A four-state model of the dipole moment μ_z of phosphine, bounded by hand

Phosphine, PH₃, has three equal bonds from P, spaced evenly about the z axis at the polar angle ∠HPz, one of them in the yz plane. It has P–H = 1.43 Å and ∠HPz = 57°. Take the Coulomb Hamiltonian Ĥ of 8 electrons (10 more are frozen) in 7 orbitals: 4a₁² 2e⁴ 5a₁² of Hartree–Fock (RHF) in cc-pVDZ, and the 3 virtual combinations closest to the STO-3G space. A is the dipole moment μ_z, Σqz over all charges q, about the centre of nuclear charge (in D).

Keep only the RHF determinant Φ and the normalized parts 2e² → 3e² of ĤΦ, 2e → 3e of AΦ and 5a₁² → 3e² of ĤΦ. In that order, rounding defines a finite model. With rows separated by semicolons, the energy above Φ's, in 0.01 Eh, is
H = [0, 14, 0, 6; 14, 123, 6, 3; 0, 6, 70, 0; 6, 3, 0, 104],
and A = 0.706 + 0.1B, with
B = [0, 0, 38, 0; 0, 21, 36, 0; 38, 36, 10, 0; 0, 0, 0, −49].
Enclose ⟨B⟩ in the lowest eigenvector ψ of H, whose eigenvalue is E₀. Bounds are rounded outwards.

The bounds on s² and 2sΔ, and the second proof's energy U, are rounded up before they are used. Widths and the percentage come from the printed numbers.

Without its first row and column, H has Gershgorin discs that start at 123 − 6 − 3 = 114, 70 − 6 = 64 and 104 − 3 = 101. By interlacing, its second eigenvalue is at least β = 64. The discs of B give −64 ≤ B ≤ 84. A trial vector with mean energy U and variance σ² is within an angle of ψ whose sine s obeys s² ≤ σ²/(σ² + (β − U)²). If B has mean b and variance Δ² in it, splitting ψ along and across it gives b − 2sΔ − s²(b + 64) ≤ ⟨B⟩ ≤ b + 2sΔ + s²(84 − b).

Φ itself has U = b = 0, σ² = 14² + 6² = 232 and Δ² = 38² = 1444. So s² ≤ 232/(232 + 64²) ≈ 0.0537, 2sΔ ≤ 17.7, and ⟨B⟩ lies in [−22, 23].

First-order perturbation theory gives (1, −14/123, 0/70, −6/104), and 20 times that rounds to v = (20, −2, 0, −1). Then v·v = 405, Hv = (−34, 31, −12, 10) and Bv = (0, −42, 688, 49), so U = −752/405 ≈ −1.85679, σ² = 2361/405 − U² ≈ 2.3820, b = 35/405 ≈ 0.086 and Δ² = 477509/405 − b² ≈ 1179. So s² ≤ 2.3820/(2.3820 + 65.857²) ≈ 0.000549, 2sΔ ≤ 1.61, and ⟨B⟩ lies in [−1.6, 1.8].

Correcting each entry but the first by its residual over H_ii − U gives (20, −2 − 27.3/124.9, 12/71.9, −1 − 8.1/105.9), and 5 times that rounds to v = (100, −11, 1, −5). Then v·v = 10147, Hv = (−184, 38, 4, 47) and Bv = (38, −195, 3414, 245), so U = −19049/10147 ≈ −1.877304, σ² = 37525/10147 − U² ≈ 0.17387, b = 8134/10147 ≈ 0.802 and Δ² = 11754890/10147 − b² ≈ 1158. So s² ≤ 0.17387/(0.17387 + 65.877²) ≈ 4.01×10⁻⁵, 2sΔ ≤ 0.431, and ⟨B⟩ lies in [0.36, 1.24].

A second proof needs no gap. If H + λB − L is positive, its mean in ψ gives λ⟨B⟩ ≥ L − E₀ ≥ L − U, with U = −1.8773 from the last v. Each L is just under the lowest eigenvalue of H + λB, found numerically, at the best of 12 round λ of each sign. For λ = 0.01 and L = −1.8732 that matrix is [1.8732, 14, 0.38, 6; 14, 125.0832, 6.36, 3; 0.38, 6.36, 71.9732, 0; 6, 3, 0, 105.3832]. Eliminating from the last row up, exactly but shown rounded, leaves [1.53159, 13.82919, 0.38; 13.82919, 124.9978, 6.36; 0.38, 6.36, 71.9732], then [1.52958, 13.79562; 13.79562, 124.43579], and finally 1.52958 − 13.79562²/124.43579 ≈ 0.0001. All pivots are positive, so ⟨B⟩ ≥ (−1.8732 + 1.8773)/0.01 = 0.41.

For λ = −0.01 and L = −1.888 that matrix is [1.888, 14, −0.38, 6; 14, 124.678, 5.64, 3; −0.38, 5.64, 71.788, 0; 6, 3, 0, 106.378]. Eliminating from the last row up, exactly but shown rounded, leaves [1.54958, 13.83079, −0.38; 13.83079, 124.5934, 5.64; −0.38, 5.64, 71.788], then [1.54757, 13.86065; 13.86065, 124.15029], and finally 1.54757 − 13.86065²/124.15029 ≈ 0.0001. All pivots are positive, so ⟨B⟩ ≤ (−1.888 + 1.8773)/(−0.01) = 1.07.

The second proof's interval is 1.3 times narrower than the first proof's best. Together they put ⟨B⟩ in [0.41, 1.07], and this model's ⟨A⟩ in [0.747, 0.813] D. Diagonalization (uncertified) gives E₀ = −1.8789, a second eigenvalue of 69.4 against β = 64, and ⟨B⟩ = 0.741, of whose size the width is 89%. With all ¹A′ states of these orbitals, ⟨A⟩ would be 0.73; the bounds cover neither the truncation nor the rounding.